Ground-state energy of soft matter in the plane with the flat-topped repulsion exp(−(r/1.05)⁴)

Identical classical particles lie in the plane at mean density 1, with the pair energy v(r) = exp(−(r/1.05)⁴). They may coincide. Bound e₀, the infimum of the energy per particle e over all periodic configurations, with any cell and any number of particles in it.

Bounds are rounded outwards (lower ones down, upper ones up). Unless stated otherwise, gaps come from the printed bounds, and shares of the gap are rounded so that they add up.

Poisson summation gives, for any smooth and rapidly falling radial h,
e = [ĥ(0) − h(0)]/2 + ½ Σ n (v − h)(r) + ½ Σ m ĥ(k),
where n is the mean number of partners at distance r, m ≥ 0 is the Bragg intensity at |k| > 0 (1 for each reciprocal vector of a lattice), and transforms use exp(−2πik·x). The first term is Cohn and Kumar's bound if h ≤ v and ĥ ≥ 0. Numerically v̂(0) = 3.070, and v̂ dips to −0.17 at k = 0.77, so h = v isn't allowed. The triangular crystal has its first Bragg shell at 1.075, and putting that at the dip would take (1.075/0.77)² = 1.9 particles per site.

The best trial crystal from a wider scan, and four of its rivals, with each pair on a site costing v(0) = 1. Both v and e use the unrounded r, and e covers all shells, with the tail bounded.
crystal | per site | first three r (n) on other sites | v(r) | e, at most
triangular | 2 | 1.52 (12), 2.632 (12), 3.039 (12) | 0.0124, <10⁻¹², <10⁻¹² | 0.5746
square | 2 | 1.414 (8), 2 (8), 2.828 (8) | 0.0372, 1.92×10⁻⁶, <10⁻¹² | 0.6490
kagome | 2 | 1.316 (8), 2.28 (8), 2.632 (12) | 0.0847, 2.3×10⁻¹⁰, <10⁻¹² | 0.839
square | 1 | 1 (4), 1.414 (4), 2 (4) | 0.439, 0.0372, 1.92×10⁻⁶ | 0.953
honeycomb | 1 | 0.877 (3), 1.52 (6), 1.755 (3) | 0.614, 0.0124, 0.000410 | 0.960

A certificate of degree 3. With x = 0.5πr² and y = πk²/0.5, the transform takes x, x², x³ times e⁻ˣ to 1 − y, 2 − 4y + y², 6 − 18y + 9y² − y³ times 0.5^(−1) e⁻ʸ. So
h = (0.9996 + 0.1565x + 0.09182x² − 0.05008x³) e⁻ˣ has
ĥ = 0.5^(−1) (1.03926 + 0.37766y − 0.3589y² + 0.05008y³) e⁻ʸ.
Interval arithmetic proves h ≤ v and ĥ ≥ 0. It's nearly tight at r = 0 (v = 1.000, h = 0.9996), r = 1.45 (v = 0.02634, h = 0.02627) and k = 0.82 (ĥ = 0.00015). With ĥ(0) = 2.0785 it gives e₀ ≥ 0.539.

Higher degrees, verified in the same way, with the best of five widths. Gaps are relative to the upper bound. The shells (uncertified) are the first with a weight over 0.001 in the relaxed optimum, the cheapest n, m ≥ 0 that obey Poisson's formula to that degree. No configuration need have them.
degree | x/πr² | r (n) | k (m) | lower bound | gap | seconds (for that width)
3 | 0.5 | 0 (0.78), 1.447 (11.2) | 0.815 (6.38) | 0.5404 | 6.0% | 0.03
7 | 0.5 | 0 (0.81), 1.449 (10.9), 2.594 (17.3) | 0.799 (6.03), 1.434 (10) | 0.5529 | 3.8% | 0.06
15 | 0.5 | 0 (0.82), 1.449 (10.9), 2.513 (11.2) | 0.797 (6), 1.383 (6.17) | 0.5542 | 3.6% | 0.07
27 | 0.8 | 0 (0.82), 1.449 (10.9), 2.509 (10.9) | 0.797 (6), 1.381 (6) | 0.5542 | 3.6% | 0.2
Degree 41 gave no better verified bound. So 0.5542 ≤ e₀ ≤ 0.5746.

The gap, from unrounded values, shell by shell in the best trial state:
shell | n or m | share of gap
r = 0 | 1 | under 0.1%
r = 1.52 | 12 | 56.9%
r = 2.632 | 12 | 0.7%
k = 0.76 | 6 | 38.2%
k = 1.316 | 6 | 2.9%
k = 1.52 | 6 | 0.4%
Farther shells supply 0.9%.

The last h also proves e₀ ≥ 1.0542ρ − 0.5 at every density ρ. If no two particles are closer than r₀, h ≤ v is only needed beyond it, and degree 41 gives e ≥ 0.5557 for r₀ = 0.05, e ≥ 0.5601 for r₀ = 0.1 and e ≥ 0.5813 for r₀ = 0.2. So no configuration that keeps all particles 0.2 apart can reach e₀.